Temple's bound with a proved gap for the anion of 1-phenylbutadiene in the Hubbard model

The neutral parent is C₁₀H₁₀, with the SMILES C=CC=Cc1ccccc1. Its 10 carbons, numbered in that order, have one π orbital each, and the 10 bonds are 1–2–…–10 and 5–10. The Hamiltonian is H = −Σ tᵢⱼhᵢⱼ + U Σ nᵢ↑nᵢ↓, where hᵢⱼ = Σσ (c†ᵢσ cⱼσ + h.c.) hops along a bond. The hopping tᵢⱼ is 1.1 on 1–2 and 3–4, 0.9 on 2–3 and 4–5, and 1 on the other bonds, with U = 0.5.

With 11 π electrons and total spin 1/2, this finite lattice model has 27,720 multiplets, with energies E₀ ≤ E₁ ≤ …. We bound E₀ from both sides, using only products of the Hamiltonian with vectors.

Bounds are rounded outwards: lower ones (including Temple's ρ) down, and upper ones (the mean energies) up. Differences and percentages come from the printed numbers.

Temple's inequality says that a state with mean energy m and variance σ² gives E₀ ≥ m − σ²/(ρ − m), provided that m < ρ ≤ E₁. It follows from ⟨(H − E₀)(H − ρ)⟩ ≥ 0. A Ritz value for E₁ is an upper bound, so it can't serve as ρ. But the repulsion is positive, so no level Eⱼ falls as U grows, and at U = 0 all are known. The Hückel levels are ±2.1318, ±1.6630, ±1.1817, ±1 and ±0.5777. Listing their occupations from the lowest up, the free doublets begin:

level | occupations | energy
E₀ | 222221 | −12.5307
E₁ | 2222201 | −12.1084
E₂ | 22222001 | −11.9267
E₃ | 222220001 | −11.4454
E₄ | 222212 | −11.3753
E₅ | 2222200001 | −10.9766
E₆–E₈ | 2222111, 222122 | −10.9530
E₉–E₁₁ | 22221101, 221222 | −10.7713
E₁₂–E₁₄ | 2222102, 2221211 | −10.5307

The free E₁ gives ρ = −12.109, but at U = 0.5 the best trial state has m = −11.070243, which is above it. So start from E₁₂ ≥ −10.531 and raise U in steps, with the start and the steps planned from the numerical low spectrum up to the final U. Eⱼ ≥ x means that at most j levels lie below x, so finding i of them in a window under x leaves at most j − i below the window, there and at all larger U. Residuals verify each value to 10⁻⁴ (0.7 s in all, without the planning).

U | known | eigenvalues found below that | conclusion
0.05 | E₁₂ ≥ −10.531 | −10.6088, −10.6195, −10.62394 | E₉ ≥ −10.625
0.1 | E₉ ≥ −10.625 | −10.6348, −10.6472, −10.6623, −10.6787 | E₅ ≥ −10.679
0.2 | E₅ ≥ −10.679 | −10.7831, −10.8526 | E₃ ≥ −10.853
0.35 | E₃ ≥ −10.853 | −10.8983 | E₂ ≥ −10.899
0.4 | E₂ ≥ −10.899 | −10.9371 | E₁ ≥ −10.938

So ρ = −10.938 is valid at U = 0.5, whereas such a chain from E₅ or E₉ is estimated to end near −11.22 or −11.08. The trial states are Lanczos vectors grown from the free ground doublet, which has Σ⟨nᵢ↑nᵢ↓⟩ = 0.368 + 0.283 + 0.343 + 0.345 + 0.280 + 2×0.286 + 2×0.254 + 0.301 = 3.000, and so m ≈ −12.5307 + 0.5×3.000. The tridiagonal matrix begins with −11.03, −5.62, −4.89, −2.32, −2.94 on its diagonal and 0.45, 1.41, 2.70, 3.63 beside it. Lehmann's bound is Temple's for the vector of the same Krylov space that makes it highest. Widths are shares of the 0.0397 that m gains in all.

Lanczos steps | m ≥ E₀ | σ² | ρ − m | Temple | width | Lehmann | width
0 | −11.0305 | 0.201 | 0.0925 | −13.21 | 5490% | −13.21 | 5490%
1 | −11.0673 | 0.0134 | 0.1293 | −11.18 | 284% | −11.165 | 246%
2 | −11.069 | 0.00290 | 0.131 | −11.092 | 58% | −11.088 | 48%
3 | −11.0700 | 0.000679 | 0.1320 | −11.0752 | 13% | −11.0741 | 10%
4 | −11.07016 | 0.000297 | 0.13216 | −11.0725 | 5.9% | −11.0716 | 3.6%
6 | −11.07022 | 0.000072 | 0.13222 | −11.07077 | 1.4% | −11.07052 | 0.76%
8 | −11.070239 | 0.0000215 | 0.132239 | −11.07041 | 0.43% | −11.070315 | 0.19%
10 | −11.070243 | 0.0000053 | 0.132243 | −11.070284 | 0.10% | −11.070262 | 0.048%

Taking E₀ ≈ −11.070243, after one step the upper bound is off by 0.0029 and Temple's by 0.11. The inequality allows the admixed states to sit at ρ, 0.132 above E₀, while their typical excitation energy σ²/(m − E₀) is 0.0134/0.0029 ≈ 4.6. The numerical E₁ ≈ −10.653 in place of ρ would narrow Temple's last bracket by a factor of 3.16. Temple's last bound is −11.070284, and Lehmann's best gives −11.070262 ≤ E₀ ≤ −11.070243. This doublet is nondegenerate, with the next at least 0.132243 higher.